Beyond T2 with three-electron density matrices: the benzenium ion (C₆H₇⁺), (6e, 7o)

The model geometry is C2v, with these bond lengths in Å: C1–C2, C1–C6 1.40; C2–C3, C5–C6 1.37; C3–C4, C4–C5 1.46; C1–H1 1.08; C2–H2, C6–H7 1.08; C3–H3, C5–H6 1.08; C4–H4, C4–H5 1.10. Angles: C5–C4–C3 116°, C2–C3–C4 121°, H4–C4–C3 110°, H3–C3–C4 118°, H2–C2–C3 121°. Dihedrals: C5–C4–C3–C2 0°, C1–C2–C3–C4 0°, H4–C4–C3–C2 about 126°, H3–C3–C4–C5 180°, H2–C2–C3–C4 180°, H1–C1–C2–C3 180°. H is the Coulomb Hamiltonian of 6 electrons in the 7 natural orbitals of a ¹A₁ CASSCF/6-31G solution, with 18 inner orbitals (10 a₁, 1 b₁, 7 b₂) kept full. This finite model is defined by its integrals in double precision, and its lower bounds say nothing about the continuum.

Orbitals (C2v labels; main atomic weights):
1 (a₁): σ(C1–H1); C1 2p 42%, H1 1s 40%
2 (b₁): π(C–C); C2/C6 2p 51%, C1 2p 32%
3 (a₂): π(C2–C3, C5–C6); C3/C5 2p 51%, C2/C6 2p 49%
4 (b₁): nonbonding; C3/C5 2p 68%, C1 2p 20%
5 (a₂): π*(C2–C3, C5–C6); C2/C6 2p 51%, C3/C5 2p 48%
6 (b₁): π*(C1–C2, C1–C6); C2/C6 2p 47%, C1 2p 47%
7 (a₁): σ*(C1–H1); H1 1s 57%, C1 2p 24%

The determinant Φ with occupations |2220000⟩ lies at −230.9256 hartree. E is H's lowest singlet eigenvalue, in millihartree (mEh) from there, and −E will be called the correlation energy. How much of the gap that the two-electron conditions leave do the four three-electron conditions close, and which of them matter?

Energy bounds are rounded outwards (lower ones down, upper ones up). The gaps and percentages that follow come from the printed numbers.

⟨H⟩ is linear in the one- and two-electron density matrices (the moments), so its minimum under conditions that every state obeys is a lower bound, here certified in interval arithmetic. The minimizing moments are called the optimum. With annihilators a, occupations n = a†a and their total N, ⟨B†B⟩ ≥ 0 for any linear combination B of monomials aa (D), a†a† (Q) or a†a (G). For aaa (T1) or a†aa (T2), the three-electron terms cancel in ⟨B†B + BB†⟩ ≥ 0. The moments are spin-invariant, and obey the sum rules ⟨X(N − 6)⟩ = ⟨XS_z⟩ = 0 for X = 1 or a†a.

Full CI (142 ¹A₁ functions) gives a state Ψ with the leading weights |2220000⟩ 0.914, |2202000⟩ 0.018, |2111100⟩ 0.017, |2200200⟩ 0.013, |2110110⟩ 0.0089, |0220002⟩ 0.0074. Ψ proves E ≤ −74.4251 and is numerically exact, so a lower bound's gap to that is its own slack. With two-electron moments alone:
conditions | E ≥ | gap | gap over −E | seconds
DQG | −83.44 | 9.0149 | 12% | 0.2
DQG+T1 | −76.49 | 2.0649 | 2.8% | 0.3
DQG+T1+T2 | −74.5963 | 0.1712 | 0.23% | 1.3

T1 and T2 each ask only that a sum of two squares be positive. With three-electron moments as further unknowns, each square can be held positive alone: ⟨B†B⟩ ≥ 0 for B of type aaa (D3) and a†a†a† (Q3), which add up to T1, and a†aa (E3) and a†a†a (F3), which add up to T2. The sum rules, now also with X = a†a†aa, tie the 20 electron triples to the 15 pairs. The unknowns grow from 209 to 2,027, and the new conditions are matrices of these sizes, by spatial symmetry.
operators | a₁ | a₂ | b₁ | b₂
D3, Q3, spin 1/2 | 28 | 28 | 32 | 24
D3, Q3, spin 3/2 | 8 | 8 | 7 | 12
E3, F3, spin 1/2 | 86 | 86 | 99 | 72
E3, F3, spin 3/2 | 36 | 36 | 39 | 36

Each line below adds some of them to DQG+T1+T2. An eigenvalue is the least value of a condition's mean square over B with coefficients of norm 1, and the last column has those below −10⁻⁵ of the conditions left out, at the optimum found. That optimum is uncertified. Its three-electron moments do not enter ⟨H⟩ and need not be unique, so one violated inequality can sometimes be mended at no cost, even where the whole condition cannot.
added | E ≥ | gap over −E | share of the DQG+T1+T2 gap closed | seconds | eigenvalues
D3 and Q3 | −74.5938 | 0.23% | 1.5% | 11 | E3 −0.0024, F3 −0.0021
E3 | −74.4529 | 0.037% | 84% | 16 | D3 −0.00001, Q3 −0.00039, F3 −0.00058
F3 | −74.5344 | 0.15% | 36% | 17 | D3 −0.00091, Q3 −0.00001, E3 −0.0015
E3 and F3 | −74.4303 | 0.0070% | 97% | 23 | –
all four | −74.4290 | 0.0052% | 98% | 22 | –

With D3 and Q3, the optimum violates E3, for example on orbitals 1 [σ(C1–H1)], 2 [π(C–C)], 4 [nonbonding] and 6 [π*(C1–C2, C1–C6)]. Take B₁ = a†₁↓a₂↑a₁↑ and B₂ = a†₂↓a₆↑a₄↑.
rounded mean of | Ψ | optimum
B₁†B₁ = n₁↑(1−n₁↓)n₂↑ = n₁↑n₂↑ − n₁↑n₁↓n₂↑ | 0.0002 | 0.0002
B₂†B₂ = (1−n₂↓)n₄↑n₆↑ | 0.0002 | 0.0002
B₁†B₂ = a†₁↑a†₂↑a₁↓a†₂↓a₆↑a₄↑ = −a†₁↑a†₂↑a†₂↓a₆↑a₄↑a₁↓ | 0.0000 | 0.0007
In the last column the cross term's size exceeds the Cauchy–Schwarz limit √(0.0002×0.0002) = 0.0002. For B = B₁ − B₂, ⟨B†B⟩ = 0.0002 + 0.0002 − 2×0.0007 = −0.0010, against 0.0004 in Ψ. T2 lets this pass, because the optimum's ⟨BB†⟩ is about 0.94, which makes up for it. Imposing this 2×2 block alone gains next to nothing.

With F3, the optimum violates E3, for example on orbitals 4 [nonbonding], 6 [π*(C1–C2, C1–C6)] and 7 [σ*(C1–H1)]. Take B₁ = a†₆↓a₇↑a₄↑ and B₂ = a†₇↓a₆↑a₄↑.
rounded mean of | Ψ | optimum
B₁†B₁ = n₄↑(1−n₆↓)n₇↑ = n₄↑n₇↑ − n₄↑n₆↓n₇↑ | 0.0004 | 0.0004
B₂†B₂ = n₄↑n₆↑(1−n₇↓) | 0.0002 | 0.0002
B₁†B₂ = −n₄↑a†₇↑a†₇↓a₆↓a₆↑ | −0.0001 | −0.0007
In the last column the cross term's size exceeds the Cauchy–Schwarz limit √(0.0004×0.0002) = 0.0003. For B = B₁ + B₂, ⟨B†B⟩ = 0.0004 + 0.0002 − 2×0.0007 = −0.0008, against 0.0004 in Ψ. T2 lets this pass, because the optimum's ⟨BB†⟩ is about 0.017, which makes up for it. Imposing this 2×2 block alone gains next to nothing.

The optima can be compared with Ψ. In this selection, n with no arrow counts both spins, and S is an orbital's spin.
rounded mean of | Ψ | all four | DQG+T1+T2 | DQG
n₁ | 1.980 | 1.980 | 1.980 | 1.977
n₂ | 1.937 | 1.937 | 1.937 | 1.921
n₃ | 1.907 | 1.907 | 1.906 | 1.882
n₄ | 0.069 | 0.069 | 0.070 | 0.088
n₅ | 0.062 | 0.062 | 0.062 | 0.075
n₆ | 0.026 | 0.026 | 0.026 | 0.036
n₇ | 0.018 | 0.018 | 0.018 | 0.021
a†₄↑a†₄↓a₃↓a₃↑ | −0.131 | −0.131 | −0.131 | −0.148
a†₅↑a†₅↓a₃↓a₃↑ | −0.113 | −0.113 | −0.114 | −0.120
a†₇↑a†₇↓a₁↓a₁↑ | −0.089 | −0.089 | −0.089 | −0.092
S₂·S₃ | −0.014 | −0.014 | −0.014 | −0.009
S₄·S₅ | −0.009 | −0.009 | −0.009 | −0.011

So −74.4290 ≤ E ≤ −74.4251. The three-electron conditions divide the gap by about 0.1712/0.0039 = 44, for 17 times the run time.